A ground-state bootstrap for a spin-½ chain with YXY, X and Z terms

Each site n ∈ ℤ has a spin ½, with Pauli matrices Xₙ, Yₙ, Zₙ, and

H = Σₙ [YₙXₙ₊₁Yₙ₊₂ + 0.25 Xₙ + Zₙ].

Without a trial state, bound ⟨YₙYₙ₊₂⟩ and the energy per site, e, in every translation-invariant ground state.

Bounds are rounded outwards (lower ones down, upper ones up). Widths and percentages come from the printed bounds.

A ground state is stationary and no local operator A can lower its energy, so ⟨[H, A]⟩ = 0 and ⟨A†[H, A]⟩ ≥ 0. Here

[H, Xₙ] = 2i(Yₙ − Yₙ₋₂Xₙ₋₁Zₙ − ZₙXₙ₊₁Yₙ₊₂),
[H, Yₙ] = 2i(−Xₙ + 0.25Zₙ + Yₙ₋₁ZₙYₙ₊₁),
[H, Zₙ] = 2i(−0.25Yₙ + Yₙ₋₂Xₙ₋₁Xₙ − Yₙ₋₁YₙYₙ₊₁ + XₙXₙ₊₁Yₙ₊₂).

A semidefinite program over locally translation-invariant density matrices on four spins gives only ⟨YₙYₙ₊₂⟩ ≥ −1. Each line adds one equation, or the real part of one inequality, rescaled and with its strings translated to the origin. It was picked for its gain and brevity, from up to 12 violated ones tried at that step. Its value at the previous optimum and the program's new bound follow.
- A = 2X₂ − 2iY₂ − X₁X₂: ⟨3X₁ − 10Z₁ + 4X₁Z₂ + 4Y₁Y₃ − 16Y₁X₂Y₃ − 4Z₁Y₂Y₃ + 4X₁Y₂X₃Y₄⟩ ≥ 8 (was −4.00), and now ⟨YₙYₙ₊₂⟩ ≥ −0.732.
- A = Y₁: ⟨4X₁ − Z₁ − 4Y₁Z₂Y₃⟩ = 0 (was 0.93), and now ⟨YₙYₙ₊₂⟩ ≥ −0.715.
- A = Y₁X₂: ⟨4X₁X₂ − 4Y₁Y₂ − Z₁X₂ + 4Y₁Z₂X₃Y₄⟩ = 0 (was 0.55), and now ⟨YₙYₙ₊₂⟩ ≥ −0.708.
- A = Y₁Z₂: ⟨4X₁Z₂ + 5Y₁Y₂ − Z₁Z₂ − 4Y₁X₂X₃Y₄⟩ = 0 (was −0.48), and now ⟨YₙYₙ₊₂⟩ ≥ −0.704.

Starting afresh from ⟨YₙYₙ₊₂⟩ ≤ 1:
- A = X₁ − 2iY₁ − Z₁: ⟨9X₁ + 21Z₁ + 16Y₁Y₃ + 36Y₁X₂Y₃ + 4Y₁Z₂Y₃⟩ ≤ −20 (was 16.00), and now ⟨YₙYₙ₊₂⟩ ≤ 0.748.
- A = Y₁: ⟨4X₁ − Z₁ − 4Y₁Z₂Y₃⟩ = 0 (was −0.59), and now ⟨YₙYₙ₊₂⟩ ≤ 0.742.
- A = X₁Y₂: ⟨4X₁X₂ − X₁Z₂ − 4Y₁Y₂ + 4Y₁X₂Z₃Y₄⟩ = 0 (was −0.33), and now ⟨YₙYₙ₊₂⟩ ≤ 0.741.
- A = Y₁Z₂: ⟨4X₁Z₂ + 5Y₁Y₂ − Z₁Z₂ − 4Y₁X₂X₃Y₄⟩ = 0 (was −0.55), and now ⟨YₙYₙ₊₂⟩ ≤ 0.737.

Starting afresh from e ≤ 1.296:
- A = 2X₁X₂ − 2iX₁Y₂ − iY₁X₂: ⟨5X₁ + 104Z₁ + 48Z₁Z₂ + 84Y₁X₂Y₃ + 32Y₁X₂Y₃Z₄ + 16Z₁Y₂X₃Y₄⟩ ≤ −48 (was 160.60), and now e ≤ 0.215.
- A = 2X₁ − 2iY₁ − X₁Z₂: ⟨5X₁ + 20Z₁ − 16Z₁Z₂ + 60Y₁X₂Y₃ − 16Y₁Y₂X₃ − 16Y₁X₂Y₃Z₄⟩ ≤ −32 (was 38.69), and now e ≤ −0.302.
- A = X₁X₂ − 2iX₁Y₂ − 2Y₁Y₂: ⟨3X₁ + 26Z₁ + 2Z₁X₂ + 12Z₁Z₂ + 4X₁Y₂Y₃ + 16Y₁X₂Y₃ + 4Y₁Y₂X₃ + 4Y₁X₂Y₃Z₄⟩ ≤ −12 (was −2.87), and now e ≤ −0.469.

The state may be averaged over complex conjugation and over the Pauli strings that commute with H, which settles many equations. With the remaining ones that fit the window (for single strings A within it), and the inequalities of all A on k adjacent spins, the bounds are as follows. Widths are those of e, relative to the estimate |e| ≈ 1.22378 from the trial state below.

spins | k | equations | ⟨YₙYₙ₊₂⟩ | e | width / |e| | time
3 | 1 | 1 | −0.753 to 0.747 | −1.431 to −0.636 | 65% | 0.07 s
4 | 2 | 6 | −0.592 to 0.627 | −1.296 to −0.721 | 47% | 0.1 s
5 | 3 | 32 | −0.151 to 0.391 | −1.2799 to −0.997 | 23% | 1 s
6 | 3 | 144 | −0.103 to 0.336 | −1.263 to −1.038 | 18% | 25 s

A matrix-product state of bond dimension 32 has ⟨YₙYₙ₊₂⟩ = 0.1148 and proves e ≤ −1.22378. On five spins:

conditions | ⟨YₙYₙ₊₂⟩
equations only | −0.722 to 0.764
equations, k = 1 | −0.405 to 0.523
equations, k = 2 | −0.332 to 0.492
equations, k = 3 | −0.151 to 0.391
e ≤ −1.22378 only | −0.123 to 0.391
equations, k = 3, e ≤ −1.22378 | −0.017 to 0.301

On five spins positivity alone gives e ≥ −1.2801, and commutators raise that to −1.2799, closing about 0.4% of its gap to −1.22378. Without a trial state, the best bounds are −0.103 ≤ ⟨YₙYₙ₊₂⟩ ≤ 0.336 and −1.263 ≤ e ≤ −1.038. They come from the first table's row for six spins. The programs' certificates are not printed.